Intermediate Hamiltonians for the Hellmann pseudopotential

In the continuum in three dimensions, H = −½∇² + V(r) in atomic units, with V(r) = −1/r + 2e^(−r)/r. Bound the lowest level E with ℓ = 2 and with ℓ = 3, by splitting off a solvable Coulomb Hamiltonian H₀ and projecting the rest on N functions. Errors, in brackets, are relative to the binding energy.

Bounds are rounded outwards (lower ones down, upper ones up), and the Sturmians' κ and Z in the safe direction. Errors come from the printed numbers.

Write H = H₀ + W with W > 0. By Cauchy–Schwarz, W ≥ Σ|i⟩(B⁻¹)ᵢⱼ⟨j| for any N functions, where Bᵢⱼ = ⟨i|1/W|j⟩. Bazley takes H₀'s lowest eigenstates, so the levels are bounded below by those of an N×N matrix, but capped at the first level of H₀ that is left out. Ritz's upper bound uses ⟨i|W|j⟩ in place of B⁻¹. Integrals and eigenvalues are enclosed in interval arithmetic, and errors are measured from the middle of a validated node count's interval. The tables give that matrix's lowest eigenvalue, the cap, and the resulting bounds.

For ℓ = 2, −0.054772407 < E < −0.054772406, and the next level is between −0.030843 and −0.030842. The base potential −1.05/r leaves W = 0.05/r + 2e^(−r)/r. H₀'s levels begin −49/800, −441/12800 and −0.02205, and its first two reduced radial functions are r³e^(−7r/20) and (1 − 7r/80)r³e^(−21r/80). In the first, ⟨1/W⟩ ≈ 195.669, whose inverse 0.00511067 replaces ⟨W⟩ ≈ 0.00697062. For N = 2, with normalized functions, B ≈ [[195.669, −67.2245], [−67.2245, 398.170]] and B⁻¹ ≈ [[0.00542537, 0.000915985], [0.000915985, 0.00266614]].
N | matrix's lowest | cap | lower | Ritz | lower, next level
1 | −0.05614 | −441/12800 | −0.0562 (2.6%) | −0.05427 (0.92%) | −0.0345 (12%)
2 | −0.05586 | −0.02205 | −0.0559 (2.1%) | −0.05449 (0.52%) | −0.03176 (3.0%)
3 | −0.055767 | −49/3200 | −0.05577 (1.8%) | −0.05453 (0.44%) | −0.03158 (2.4%)
4 | −0.055723 | −9/800 | −0.05573 (1.7%) | −0.05455 (0.41%) | −0.03152 (2.2%)
6 | −0.055682 | −49/7200 | −0.05569 (1.7%) | −0.05457 (0.37%) | −0.03147 (2.0%)

The deeper base −2.9/r, tuned for N = 6, has the levels −841/1800, −841/3200 and −0.1682. In its lowest state, ⟨1/W⟩ ≈ 1.840384, whose inverse 0.543365 replaces ⟨W⟩ ≈ 0.665049. For N = 2, with normalized functions, B ≈ [[1.840384, −0.6413356], [−0.6413356, 3.791496]] and B⁻¹ ≈ [[0.577400, 0.0976678], [0.0976678, 0.280269]].
N | matrix's lowest | cap | lower | Ritz | lower, next level
1 | 0.0761 | −841/3200 | −0.263 (380%) | 0.198 (461%) | −0.263 (753%)
2 | −0.04430 | −0.1682 | −0.169 (209%) | −0.0385 (30%) | −0.169 (448%)
3 | −0.054369 | −841/7200 | −0.1169 (113%) | −0.05401 (1.4%) | −0.1169 (279%)
4 | −0.05477556 | −841/9800 | −0.0859 (57%) | −0.054761 (0.021%) | −0.0859 (179%)
6 | −0.05477707 | −841/16200 | −0.0547771 (0.0086%) | −0.0547653 (0.013%) | −0.0520 (69%)
The cap sets the lower bound on E at N = 1, 2, 3 and 4.

Bound Coulomb states are not complete, but the Sturmians Sₙ, which are r³ e^(−κr) times Laguerre polynomials orthonormal in the weight 1/r, are. With a base −Z/r, they make H₀ + ½κ² diagonal, with entries κ(n + 3) − Z for n = 0, 1, …. Projecting W on Sₙ/r then proves E ≥ −½κ² if that diagonal plus B⁻¹ is positive, and no omitted entry is negative. Any Z ≥ 1 keeps W positive, and Z is taken about as large as the omitted entries allow. The Ritz column uses its own κ, at which −½κ² is its result. For N = 1, κ = 0.3312 and Z = 1.32 give the entries −0.3264 and 0.0048, and B⁻¹ ≈ 0.3264031 lifts the first to 3.1×10⁻⁶. For N = 2, κ = 0.331046 and Z = 1.65 give the entries −0.656862, −0.325816 and 0.00523. Then B ≈ [[1.5220366, −0.023414715], [−0.023414715, 1.5025293]], and the sum [[0.00030997, 0.010241], [0.010241, 0.33989]] has determinant 4.8×10⁻⁷.
N | κ | Z | lower | Sturmian Ritz | time
1 | 0.3312 | 1.32 | −0.054847 (0.14%) | −0.054674 (0.18%) | 70 ms
2 | 0.331046 | 1.65 | −0.054796 (0.043%) | −0.054717 (0.10%) | 0.2 s
3 | 0.331001 | 1.98 | −0.0547809 (0.016%) | −0.054742 (0.056%) | 0.3 s
4 | 0.3309853 | 2.3 | −0.0547757 (0.0060%) | −0.054756 (0.030%) | 0.5 s
6 | 0.3309772 | 2.9 | −0.05477296 (0.0010%) | −0.0547685 (0.0071%) | 0.8 s
From below, four Sturmians beat the best result with six bound states.

For ℓ = 3, −0.031231511 < E < −0.031231510, and the next level is between −0.019986 and −0.019985. With the base −1.05/r, H₀'s levels begin −441/12800, −0.02205 and −49/3200, and its first two reduced radial functions are r⁴e^(−21r/80) and (1 − 21r/400)r⁴e^(−21r/100). In the first, ⟨1/W⟩ ≈ 342.5814, whose inverse 0.00291901 replaces ⟨W⟩ ≈ 0.00330714. For N = 2, with normalized functions, B ≈ [[342.5814, −101.4919], [−101.4919, 599.8049]] and B⁻¹ ≈ [[0.00307306, 0.000519988], [0.000519988, 0.00175519]].
N | matrix's lowest | cap | lower | Ritz | lower, next level
1 | −0.031534 | −0.02205 | −0.03154 (0.99%) | −0.031145 (0.28%) | −0.0221 (11%)
2 | −0.031404 | −49/3200 | −0.03141 (0.57%) | −0.031203 (0.091%) | −0.02028 (1.5%)
3 | −0.031366 | −9/800 | −0.03137 (0.44%) | −0.031213 (0.059%) | −0.02017 (0.92%)
4 | −0.031348 | −441/51200 | −0.03135 (0.38%) | −0.031217 (0.046%) | −0.02014 (0.77%)
6 | −0.031332 | −0.0055125 | −0.03134 (0.35%) | −0.031220 (0.037%) | −0.02011 (0.62%)

The deeper base −2.4/r, tuned for N = 6, has the levels −0.18, −0.1152 and −0.08. In its lowest state, ⟨1/W⟩ ≈ 5.33985, whose inverse 0.187271 replaces ⟨W⟩ ≈ 0.212351. For N = 2, with normalized functions, B ≈ [[5.33985, −1.59400], [−1.59400, 9.36624]] and B⁻¹ ≈ [[0.197294, 0.0335766], [0.0335766, 0.112481]].
N | matrix's lowest | cap | lower | Ritz | lower, next level
1 | 0.00727 | −0.1152 | −0.1152 (269%) | 0.0324 (204%) | −0.1152 (476%)
2 | −0.02775 | −0.08 | −0.0800 (156%) | −0.0258 (17%) | −0.0800 (300%)
3 | −0.031107 | −72/1225 | −0.0588 (88%) | −0.03099 (0.77%) | −0.0588 (194%)
4 | −0.031232031 | −0.045 | −0.0450 (44%) | −0.0312295 (0.0064%) | −0.0450 (125%)
6 | −0.031232328 | −0.0288 | −0.03123233 (0.0026%) | −0.0312302 (0.0042%) | −0.0288 (44%)
The cap sets the lower bound on E at N = 1, 2, 3 and 4.

With Sturmians, the entries are κ(n + 4) − Z. For N = 1, κ = 0.2499313 and Z = 1.24 give the entries −0.2402748 and 0.0096565, and B⁻¹ ≈ 0.240274895 lifts the first to 9.5×10⁻⁸. For N = 2, κ = 0.2499283 and Z = 1.49 give the entries −0.4902868, −0.2403585 and 0.0095698. Then B ≈ [[2.03961916, −0.00223318256], [−0.00223318256, 2.03652150]], and the sum [[1.397×10⁻⁶, 0.0005376], [0.0005376, 0.2507]] has determinant 6.1×10⁻⁸.
N | κ | Z | lower | Sturmian Ritz | time
1 | 0.2499313 | 1.24 | −0.0312329 (0.0044%) | −0.03123095 (0.0018%) | 90 ms
2 | 0.2499283 | 1.49 | −0.03123208 (0.0018%) | −0.03123105 (0.0015%) | 0.2 s
3 | 0.2499272 | 1.74 | −0.03123181 (0.00096%) | −0.03123112 (0.0013%) | 0.3 s
From below, two Sturmians beat the best result with six bound states.